XY triangular-lattice fragment of five spins with a mode that stretches two bonds

With Pauli matrices X, Y, Z, and no cut-off on the quanta, whose energy is the unit,
H = h + a†a + gV(a + a†), g = 0.6,
h = −0.5(X₁X₂ + Y₁Y₂ + X₂X₃ + Y₂Y₃ + X₃X₄ + Y₃Y₄ + X₃X₅ + Y₃Y₅ + X₄X₅ + Y₄Y₅),
V = X₁X₂ + Y₁Y₂ + X₃X₄ + Y₃Y₄.
Enclose the lowest energy E.

Bounds are rounded outwards (lower ones down, upper ones up). Gaps come from the printed numbers.

h has the lowest level −3.274. With |A|² = A†A, dropping |a + gV|² leaves h − 0.36V² ≥ −8.181, where
V² = 4 − 2(Z₁Z₂ + Z₃Z₄) + 2(X₁X₂X₃X₄ + X₁X₂Y₃Y₄ + Y₁Y₂X₃X₄ + Y₁Y₂Y₃Y₄).
The bound ignores the commutators
C = [h, V] = i(X₁Z₂Y₃ − Y₁Z₂X₃ − X₂Z₃Y₄ + Y₂Z₃X₄ + X₃Z₄Y₅ − Y₃Z₄X₅ + Z₃X₄Y₅ − Z₃Y₄X₅),
D = [V, C] = 4(X₂X₃ + Y₂Y₃) + 2(X₃X₅ + Y₃Y₅ + X₄X₅ + Y₄Y₅) − 4(X₁Z₂Z₃X₄ + Y₁Z₂Z₃Y₄),
C†C = 8 − 2(Z₁Z₃ + Z₂Z₄ − X₂X₅ − Y₂Y₅ − X₃X₄ − Y₃Y₄ + Z₃Z₅ + Z₄Z₅) + 2(X₁X₂X₃X₄ + X₁Y₂X₃Y₄ + Y₁X₂Y₃X₄ + Y₁Y₂Y₃Y₄ − X₁Z₂Z₄X₅ − Y₁Z₂Z₄Y₅ + X₂X₃X₄X₅ + X₂Y₃X₄Y₅ + Y₂X₃Y₄X₅ + Y₂Y₃Y₄Y₅).

Eigenstates have ⟨[H, Va]⟩ = ⟨(C − V)a − gV²⟩ = 0. Adding cg times this and its adjoint turns the square into |a + g(1 − c)V − gcC|², and leaves h − g²[(1 + c²)V² − c(1 − c)D + c²C†C]. Its lowest level, a lower bound on E for any c, is at least −8.153 at c = 0.02, −8.144 at 0.03, −8.135 at 0.05, −8.163 at 0.1 and −8.265 at 0.15 (near the best of eleven values tried, 10 ms in all). For c = 0.05 the operator is
h − 0.3609V² + 0.0171D − 0.0009C†C = −1.4508 − 0.5(X₁X₂ + Y₁Y₂) + 0.7218(Z₁Z₂ + Z₃Z₄) + 0.0018(Z₁Z₃ + Z₂Z₄ − X₂X₅ − Y₂Y₅ + Z₃Z₅ + Z₄Z₅) − 0.4316(X₂X₃ + Y₂Y₃) − 0.5018(X₃X₄ + Y₃Y₄) − 0.4658(X₃X₅ + Y₃Y₅ + X₄X₅ + Y₄Y₅) − 0.7236(X₁X₂X₃X₄ + Y₁Y₂Y₃Y₄) − 0.7218(X₁X₂Y₃Y₄ + Y₁Y₂X₃X₄) − 0.0018(X₁Y₂X₃Y₄ + Y₁X₂Y₃X₄ − X₁Z₂Z₄X₅ − Y₁Z₂Z₄Y₅ + X₂X₃X₄X₅ + X₂Y₃X₄Y₅ + Y₂X₃Y₄X₅ + Y₂Y₃Y₄Y₅) − 0.0684(X₁Z₂Z₃X₄ + Y₁Z₂Z₃Y₄).

The adiabatic bound works with the coordinate q = (a + a†)/2 instead. The zero-point energy of an oscillator of frequency κ gives a†a ≥ (1 − κ²)q² − (1 − κ)/2, and what is left can be minimized at each q. The lowest level of h + 1.2qV is concave in q, so it lies above its chords, and its slope is at most 4.8 in size. At q = −2.8, −2.4, …, 2.8 it is at least −15.725, −13.843, −11.972, −10.119, −8.291, −6.509, −4.808, −3.275, −2.254, −2.365, −3.898, −5.77, −7.667, −9.573, −11.484. With κ = 0.05 the worst piece is −2.617 + 4.6775q + 0.9975q² − 0.475, at q ≈ −2.345, so E ≥ −8.576. A finer and wider grid gives −8.575 at κ = 0.05, and a coherent state at q = −2.3 gives E ≤ −8.083.

Ritz gives −4.784 with 1 quantum, −5.765 with 2, −6.939 with 4, −7.874 with 8 and −8.09353 with 16. From below, E ≥ x if every 32×32 pivot Fₙ = h + n − x − (n + 1)g²VFₙ₊₁⁻¹V is positive, where a completed square shows Fₙ ≥ n/2 for large n. With that and Ritz at 44 quanta, E is in [−8.0940647, −8.0940646] (90 ms). Relative to the shift from h's level (≈ 4.82) the gaps are 1.8% (square), 0.85% (commutator) and 10% (adiabatic).

uncertified means | h | V² | D | C†C
lowest level at c = 0 | −2.73 | 15.15 | 4.72 | 16.15
at c = 0.05 | −2.67 | 15.29 | 4.02 | 16.19
Ritz state, with ⟨a†a⟩ ≈ 5.5 | −2.60 | 15.42 | 3.50 | 16.20

As g varies, with the lower bounds on the left:
g | square | commutator (c) | adiabatic (κ) | E | coherent state
0.15 | −3.514 | −3.500 (0.15) | −3.798 (0.55) | [−3.487, −3.486] | −3.476
0.3 | −4.320 | −4.279 (0.1) | −4.671 (0.2) | [−4.245, −4.244] | −4.224
0.45 | −5.853 | −5.805 (0.1) | −6.221 (0.1) | [−5.757, −5.756] | −5.740
0.6 | −8.181 | −8.135 (0.05) | −8.575 (0.05) | [−8.095, −8.094] | −8.083
0.9 | −15.178 | −15.148 (0.03) | −15.621 (0) | [−15.123, −15.122] | −15.114
1.2 | −25.169 | −25.151 (0.02) | −25.634 (0) | [−25.135, −25.134] | −25.131